Two proposed lower bounds for Br¹⁵⁺

In atomic units and in the continuum, 20 electrons around a fixed charge 35 have H = Σ (pᵢ²/2 − 35/rᵢ) + Σ 1/rᵢⱼ, with 190 pairs. E is the lowest energy.
Test these claims.
(a) 1/rᵢⱼ ≥ 1/(rᵢ + rⱼ) ≥ (1/rᵢ + 1/rⱼ)/4 reduces the nuclear charge by 19/4, and filling shells gives E ≥ −30.25²·(2 + 8/4 + 10/9)/2.
(b) Bazley's projection gives a pair a repulsion of at least 16, from ⟨r₁₂⟩ = 1/16. With 190 pairs added to the bare shells, E ≥ −(1225/2)·(2 + 8/4 + 10/9) + 190·16.

Final and intermediate bounds are rounded outwards (lower ones down, upper ones up). The gap comes from the printed bounds.

1. A trial state. For this bound, take the filling 1s² 2p⁶ 2s² 3d¹⁰, which needn't be the atom's own. Average over determinants and drop exchange. By Newton's theorem each pair repels by at most ⟨1/r⟩ of its later member, so each subshell sees a point charge Z* and can be hydrogenic. Within a nodeless one there is a further factor 1 − C(4n, 2n)/16ⁿ, at most 5/8 for 1s, 0.73 for 2p and 0.78 for 3d. Some combination of hydrogenic 1s and 2s is orthogonal to the 1s already chosen, and serves as 2s with energy at most −Z*²/8.
1s²: Z* = 35 − 5/16 = 34.6875, energy −2·34.6875²/2 ≤ −1203
2p⁶: Z* = 35 − 2 − 2.5·0.73 = 31.175, energy −6·31.175²/8 ≤ −728
2s²: Z* = 35 − 8 − 0.5 = 26.5, energy −2·26.5²/8 ≤ −175
3d¹⁰: Z* = 35 − 10 − 4.5·0.78 = 21.49, energy −10·21.49²/18 ≤ −256
The sum gives E ≤ −2362.

2. A bound that holds. Without repulsion the levels −1225/(2n²) fill as 2, 8, 10, so E ≥ −(1225/2)·(2 + 8/4 + 10/9) = −28175/9 ≥ −3131.

3. The claims.
(a) comes to −2339 (rounded down), and is false: the trial state lies at least 23 below it. The second inequality is reversed: at the radii 1/35 and 9/35 its sides are 3.50 and 9.72.
(b) comes to −91 (rounded down), and is false: the trial state lies at least 2271 below it. The projection only counts pairs with both electrons in 1s, and at most one of the 190 is there.

Result: −3131 ≤ E ≤ −2362. The gap is 32.6% of the trial state's total binding, 2362.